A ladder of bounds on the lowest ¹Σ⁺, ³Σ⁺ and ³Π levels of OH⁷⁺ at R = 1.5 bohr

Two electrons move in the continuum around fixed nuclei: O and H are a distance R apart, where R = 1.5. In atomic units Ĥ = h₁ + h₂ + 1/r₁₂, with h = −∇²/2 − 8/r_O − 1/r_H. Energies omit the nuclear repulsion, 8/1.5 ≈ 5.333. The point group is C∞v, of whose rotations about the z axis only multiples of 45° are used to sort the states. In each of the sectors ¹Σ⁺ (totally symmetric), ³Σ⁺ and ³Π (transforming like x), the levels are E₀ ≤ E₁ ≤ …, with each multiplet counted once. Enclose E₀.

Bounds are rounded outwards (lower ones and ρ down, upper ones up). Percentage gaps come from the printed numbers.

The simplest bound unites the centres. With the hydrogen-like g_A = −∇²/2 − 9/r_A, h = (8/9)g_O + (1/9)g_H, so dropping the repulsion and filling each g's shells gives at least −81 for singlets (1s²) and −50.625 for triplets (1s 2s). The states of h below −3.5 are counted by the eigenvalues above 1 of its Birman–Schwinger kernel. Expanding that in 1300 Sturmians, with a bound on the rest, shows that eigenvalue number 15 is at most 0.899, so there are only 14: 6×σ + 3×π + δ. Gaussian orbitals |i⟩ approximate those, and 5×σ + 3×π + δ more, marked °, allow for correlation. Bounds on their residuals prove h ≥ Σ eᵢ|i⟩⟨i| − 3.5(1 − P), where P projects on all 27. These are the main ones used below, with their radius about the centre of charge, their mean inverse distance from each kind of centre (which shows where they sit) and their e:

orbital | √⟨r²⟩ | ⟨1/r_O⟩ | ⟨1/r_H⟩ | e
1σ | 0.273 | 8.00 | 0.67 | −32.668
2σ | 0.681 | 1.96 | 0.90 | −8.879
1π | 0.699 | 2.01 | 0.64 | −8.642
3σ | 0.846 | 2.01 | 0.53 | −8.527
4σ | 1.4 | 0.93 | 1.59 | −4.927
2π | 1.4 | 0.91 | 0.77 | −4.294
5σ | 1.5 | 0.90 | 0.58 | −4.121
3π | 1.6 | 0.91 | 0.45 | −4.004
4π° | 1.3 | 1.65 | 0.59 | −1.220

¹Σ⁺ has 11·12/2 (σ⊗σ) + 6·7/2 (π⊗π) + 2·3/2 (δ⊗δ) = 90 configurations. ³Σ⁺ has 11·10/2 (σ⊗σ) + 6·5/2 (π⊗π) + 2·1/2 (δ⊗δ) = 71 configurations. ³Π has 11·6 (σ⊗π) + 6·2 (π⊗δ) = 78 configurations. Without repulsion a configuration has its bare energy, the sum of its e. A state with an electron outside P is only known to lie above −32.668 − 3.5 = −36.168, a ceiling on every bound from these orbitals. Bazley's projection restores part of the repulsion: by Cauchy–Schwarz, 1/r₁₂ is at least the operator that is (Q r₁₂ Q)⁻¹ on a set Q of configurations and 0 elsewhere, so that replacement lowers every level.

Alone in Q, a configuration is lifted by 1/⟨r₁₂⟩, which is less than its true ⟨1/r₁₂⟩, while the others stay at their bare energies. The lowest few are:

sector | configuration | bare | ⟨r₁₂⟩ | bare + 1/⟨r₁₂⟩ | ⟨1/r₁₂⟩
¹Σ⁺ | (1σ)² | −32.668 − 32.668 = −65.336 | 0.2734 | −61.68 | 5.00
¹Σ⁺ | 1σ 2σ | −32.668 − 8.879 = −41.547 | 0.7080 | −40.13 | 1.95
¹Σ⁺ | 1σ 3σ | −32.668 − 8.527 = −41.195 | 0.7107 | −39.79 | 1.96
¹Σ⁺ | 1σ 4σ | −32.668 − 4.927 = −37.595 | 1.432 | −36.90 | 0.926
³Σ⁺ | 1σ 2σ | −32.668 − 8.879 = −41.547 | 0.7318 | −40.18 | 1.65
³Σ⁺ | 1σ 3σ | −32.668 − 8.527 = −41.195 | 0.7318 | −39.83 | 1.64
³Σ⁺ | 1σ 4σ | −32.668 − 4.927 = −37.595 | 1.436 | −36.90 | 0.867
³Σ⁺ | 1σ 5σ | −32.668 − 4.121 = −36.789 | 1.458 | −36.10 | 0.846
³Π | 1σ 1π | −32.668 − 8.642 = −41.310 | 0.6706 | −39.82 | 1.81
³Π | 1σ 2π | −32.668 − 4.294 = −36.962 | 1.360 | −36.23 | 0.893
³Π | 1σ 3π | −32.668 − 4.004 = −36.672 | 1.472 | −35.99 | 0.868
³Π | 1σ 4π° | −32.668 − 1.220 = −33.888 | 1.058 | −32.94 | 1.51

With Q made of all configurations of the lowest orbitals (9.1 s in all), each sector's first two levels are bounded as follows:

orbitals | size of Q in ¹Σ⁺ | E₀ ≥ | E₁ ≥ | size of Q in ³Σ⁺ | E₀ ≥ | E₁ ≥ | size of Q in ³Π | E₀ ≥ | E₁ ≥
1 | 1 | −61.679 | −41.547 | 0 | −41.547 | −41.195 | 0 | −41.310 | −36.962
2 | 3 | −61.631 | −41.195 | 1 | −41.195 | −40.181 | 0 | −41.310 | −36.962
4 | 4 | −61.623 | −41.195 | 1 | −41.195 | −40.181 | 2 | −39.815 | −36.962
5 | 7 | −61.564 | −40.121 | 3 | −40.197 | −39.790 | 3 | −39.810 | −36.962
8 | 13 | −61.555 | −40.080 | 7 | −40.164 | −39.781 | 8 | −39.790 | −36.672
14 | 28 | −61.530 | −40.051 | 18 | −40.142 | −39.734 | 21 | −39.750 | −36.213
19 | 56 | −61.378 | −39.933 | 42 | −40.064 | −39.645 | 40 | −39.660 | −36.174
27 | 90 | −60.816 | −39.809 | 71 | −40.015 | −39.583 | 78 | −39.589 | ceiling

For a normalized ψ of K symmetrized correlated Gaussians, λ = ⟨Ĥ⟩ is an upper bound and r = (Ĥ − λ)ψ is the residual. If λ < ρ ≤ E₁, then (Ĥ − E₀)(Ĥ − ρ) ≥ 0, which gives Temple's E₀ ≥ λ − ‖r‖²/(ρ − λ). Even with half its kinetic energy, h is certified to stay above −67. So with T the electrons' kinetic energy and any s > 0, Ĥ + c ≥ (T + s)/2 for c = 134 + s/2. Dividing the product by Ĥ + c discounts the residual's short wavelengths, and gives the weighted bound E₀ ≥ λ − μ(ρ + c)/(ρ − λ) for a certified μ ≥ 2⟨r|(T + s)⁻¹|r⟩. Both norms are rounded up far enough to cover the rounding of λ.

¹Σ⁺ has ρ = −39.81, s = 50 and c = 159:

K | λ | ‖r‖² | μ | Temple's bound | weighted bound | seconds
1 | −54.673 | 2340 | 10.1 | −212.2 | −135.668 | 0.09
2 | −59.141 | 2050 | 2.79 | −165.2 | −76.344 | 0.1
4 | −60.169 | 1400 | 0.716 | −129.0 | −64.361 | 0.2
8 | −60.466 | 460 | 0.0629 | −82.8 | −60.829 | 0.5
16 | −60.4886 | 197 | 0.00412 | −70.02 | −60.5124 | 0.9
32 | −60.490135 | 52.0 | 0.000161 | −63.01 | −60.491063 | 2.0
64 | −60.4901965 | 26.0 | 6.41×10⁻⁶ | −61.75 | −60.4902335 | 4.7

In the last row ρ − λ = 20.6801965, so the weighted bound subtracts 6.41×10⁻⁶·119.19/20.6801965 ≤ 0.0000370.

³Σ⁺ has ρ = −39.59, s = 50 and c = 159:

K | λ | ‖r‖² | μ | Temple's bound | weighted bound | seconds
2 | −39.004 | 1260 | 1.89 | no bound | no bound | 0.09
4 | −39.816 | 582 | 0.165 | −2615.1 | −126.996 | 0.2
8 | −39.922 | 384 | 0.0865 | −1196.6 | −71.034 | 0.4
16 | −39.987 | 218 | 0.0197 | −589.2 | −45.913 | 0.8
32 | −40.001 | 81.6 | 0.00388 | −238.6 | −41.129 | 2.1
64 | −40.0035 | 46.3 | 0.000239 | −152.0 | −40.0726 | 4.8
128 | −40.0035 | 24.2 | 4.39×10⁻⁵ | −98.6 | −40.0162 | 12

In the last row ρ − λ = 0.4135, so the weighted bound subtracts 4.39×10⁻⁵·119.41/0.4135 ≤ 0.0127.

³Π has ρ = −36.17, s = 50 and c = 159 (its Gaussians also reach ³Φ, which Bazley's bound puts above −36.168):

K | λ | ‖r‖² | μ | Temple's bound | weighted bound | seconds
2 | −38.194 | 1160 | 2.06 | −611.4 | −163.209 | 0.1
4 | −39.224 | 837 | 0.619 | −313.3 | −64.120 | 0.3
8 | −39.527 | 464 | 0.101 | −177.8 | −43.223 | 0.7
16 | −39.568 | 144 | 0.00793 | −82.0 | −39.855 | 1.5
32 | −39.5725 | 55.1 | 0.000521 | −55.8 | −39.5914 | 3.2
64 | −39.57269 | 31.6 | 0.000257 | −48.86 | −39.58197 | 5.1
128 | −39.57276 | 26.8 | 8.79×10⁻⁵ | −47.45 | −39.57594 | 15

In the last row ρ − λ = 3.40276, so the weighted bound subtracts 8.79×10⁻⁵·122.83/3.40276 ≤ 0.00318.

Here are the lower bounds together. In brackets is each one's gap to the best upper bound, relative to the ionization energy (the ion's ground energy, from a separate trial function, less this level's upper bound: −32.667 + 60.490 = 27.823 for ¹Σ⁺, −32.667 + 40.003 = 7.336 for ³Σ⁺, −32.667 + 39.572 = 6.905 for ³Π).

method | ¹Σ⁺ | ³Σ⁺ | ³Π
united centres | −81 (74%) | −50.625 (145%) | −50.625 (160%)
bare | −65.336 (17%) | −41.547 (21%) | −41.310 (25%)
Bazley, one configuration | −61.679 (4.3%) | −41.195 (16%) | −39.819 (3.6%)
Bazley, 27 orbitals | −60.816 (1.2%) | −40.015 (0.16%) | −39.589 (0.24%)
Temple | −61.75 (4.5%) | −98.6 (799%) | −47.45 (114%)
weighted | −60.4902335 (0.00013%) | −40.0162 (0.17%) | −39.57594 (0.046%)
E₀ ∈ | [−60.4902335, −60.4901965] | [−40.015, −40.0035] | [−39.57594, −39.57276]

³Σ⁺ − ¹Σ⁺ is in [20.4751965, 20.4867335], and the first row whose bound on ³Σ⁺ proves that order is "united centres". ³Π − ¹Σ⁺ is in [20.9142565, 20.9174735], and the first row whose bound on ³Π proves that order is "united centres". Adding at least 5.333 for the centres puts ¹Σ⁺ above −55.158, at least 3.939 above separated ground-state O⁶⁺ + H⁺ (at most −(8 − 5/16)² ≤ −59.097, by a screened 1s² trial function). The lowest triplet is ³Σ⁺, as the same methods give ³Π ≥ −39.57594 and at least −36.168 in every other sector. The last trial functions have these means, which are not bounds (Σ runs over the electrons, and equivalent centres are averaged):

state | kinetic energy | r₁₂ | 1/r₁₂ | Σ1/r_O | Σ1/r_H
¹Σ⁺ | 59.156 | 0.290 | 4.688 | 15.375 | 1.334
³Σ⁺ | 38.235 | 0.827 | 1.446 | 9.765 | 1.563
³Π | 38.327 | 0.735 | 1.659 | 9.781 | 1.308